The monomer–dimer gas on a three-dimensional net with coordination 5, 6 and 7

The infinite net has sites A, B and C in each cell (r₁,r₂,r₃). The bonds are A–B, A–B(−1,0,0), A–B(0,0,−1), A–B(−1,0,−1), A–C(−1,−1,0), A–C(0,−1,−1), B–C, B–C(−1,0,0), B–C(0,0,−1) and their translates, where a bare letter means cell 0. Dimers cover bonds, no two sharing a site, with activity z = 1/2. Bound the pressure p = lim (ln Z)/N per site.

Bounds are rounded outwards (lower ones down, upper ones up). Gaps and percentages come from the printed numbers.

By Heilmann–Lieb the matching polynomial's roots are real, with squares x ≤ 4(7 − 1) = 24. So p is the mean of g(x) = ½ ln(1 + (1/2)x), whose derivatives alternate in sign. By Godsil, ⟨xᵏ⟩ counts closed walks of length 2k on the tree of self-avoiding paths.

From A, the paths of 1, 2, … steps number 6, 32, 154, 776, 3786, and the closed walks of 2, 4, … steps 6, 6² + 4×6 + 2×4 = 68, 6³ + 2×6×32 + 4×6² + 2×4² + 154 = 930, then 13926 and 220094.
From B, the paths of 1, 2, … steps number 7, 32, 170, 812, 4026, and the closed walks of 2, 4, … steps 7, 7² + 4×5 + 3×4 = 81, 7³ + 2×7×32 + 4×5² + 3×4² + 170 = 1109, then 16579 and 261565.
From C, the paths of 1, 2, … steps number 5, 28, 140, 690, 3396, and the closed walks of 2, 4, … steps 5, 5² + 2×5 + 3×6 = 53, 5³ + 2×5×28 + 2×5² + 3×6² + 140 = 703, then 10361 and 162299.
With nine rings of 4 bonds per cell, the mean first departs from that on the tree of all non-reversing paths at k = 4: 13646 − 8×9/3 = 13622.

For k = 0, 1, …, the moments mₖ = ⟨xᵏ⟩ begin 1, 6, 202/3, 914, 13622, 643958/3, 10530286/3, 176805346/3. The means of (24 − x)xᵏ begin 18, 230/3, 702, 8314, 336826/3, 4924706/3.

A Gauss, Radau or Lobatto rule replaces the spectrum by a few weighted nodes with the same moments up to order K, fixing none, one or both ends of x's range as nodes. The others are the roots of a polynomial that is orthogonal under the weight which vanishes at those ends. The rule integrates a Hermite interpolant of g, whose remainder has one sign, so rules with a node at 0 give lower bounds and the others upper bounds.
K = 1: Lobatto gives (3/4) g(0) + (1/4) g(24), so p ≥ 0.320.
   Gauss gives g(6), so p ≤ 0.694.
K = 2: Radau gives (47/101) g(0) + (54/101) g(101/9), so p ≥ 0.504.
   Radau gives (486/533) g(115/27) + (47/533) g(24) ≈ 0.5202 + 0.1131, so p ≤ 0.634.
K = 3: Lobatto gives 0.4011 g(0) + 0.5641 g(1053/115) + 0.03479 g(24) ≈ 0 + 0.4848 + 0.0446, so p ≥ 0.529.
   Gauss, from the roots of 141x² − 2295x + 4276, gives 0.6784 g(2.146) + 0.3216 g(14.13) ≈ 0.247 + 0.336, so p ≤ 0.583.
K = 4: Radau, from the roots of 1069x² − 22713x + 92046, gives 0.3015 g(0) + 0.4866 g(5.451) + 0.2119 g(15.80) ≈ 0 + 0.3200 + 0.2316, so p ≥ 0.551.
   Radau, from the roots of 7603x² − 107811x + 162678, gives 0.6167 g(1.717) + 0.36913 g(12.463) + 0.01420 g(24) ≈ 0.1911 + 0.3652 + 0.0182, so p ≤ 0.575.
K = 5: Lobatto, from the roots of 81339x² − 1558883x + 5453262, gives 0.2731 g(0) + 0.4660 g(4.604) + 0.25503 g(14.561) + 0.005872 g(24) ≈ 0 + 0.2783 + 0.2696 + 0.0075, so p ≥ 0.555.
   Gauss, from the roots of 41621x³ − 1091925x² + 6962874x − 6295888, gives 0.4953 g(1.079) + 0.3562 g(8.328) + 0.1485 g(16.83) ≈ 0.1069 + 0.2924 + 0.1665, so p ≤ 0.566.

Gaps are relative to the last row's midpoint, p ≈ 0.561, and K = 9 is skipped.
K | p ≥ | p ≤ | gap/p
6 | 0.5594 | 0.5642 | 0.86%
7 | 0.5601 | 0.5625 | 0.43%
8 | 0.5610 | 0.5621 | 0.20%
10 | 0.56136 | 0.56162 | 0.046%
11 | 0.56140 | 0.56153 | 0.023%
These rules and 11 exact moments took 5 s. The Mayer series begins 3/2 − 101/24 + 457/24 − 6811/64 ≈ −90.09, with growing terms. Over a range of z, K = 8 gives:
z | p ≥ | p ≤
1/8 | 0.242382 | 0.242388
1/4 | 0.38120 | 0.38132
1/2 | 0.5610 | 0.5621
1 | 0.7769 | 0.7826
2 | 1.020 | 1.040
5 | 1.369 | 1.425

The covered share of the sites is ρ = ⟨zx/(1 + zx)⟩. Its derivatives in x alternate too, and the rules without the top node are Padé approximants. These are the first few.
ρ ≤ 6z/(1 + 6z) = 0.7500
ρ ≥ 54z/(9 + 101z) ≥ 0.4537
ρ ≤ (846z + 4276z²)/(141 + 2295z + 4276z²) ≤ 0.6329
ρ ≥ (19242z + 192896z²)/(3207 + 68139z + 276138z²) ≥ 0.5441
ρ ≤ (749178z + 11247208z² + 18887664z³)/(124863 + 3275775z + 20888622z² + 18887664z³) ≤ 0.5936
K = 11 gives 0.57652 ≤ ρ ≤ 0.57744. The Bethe approximation, which ignores rings, gives p ≈ 0.56111, and that lies 0.052% of p below the lower bound.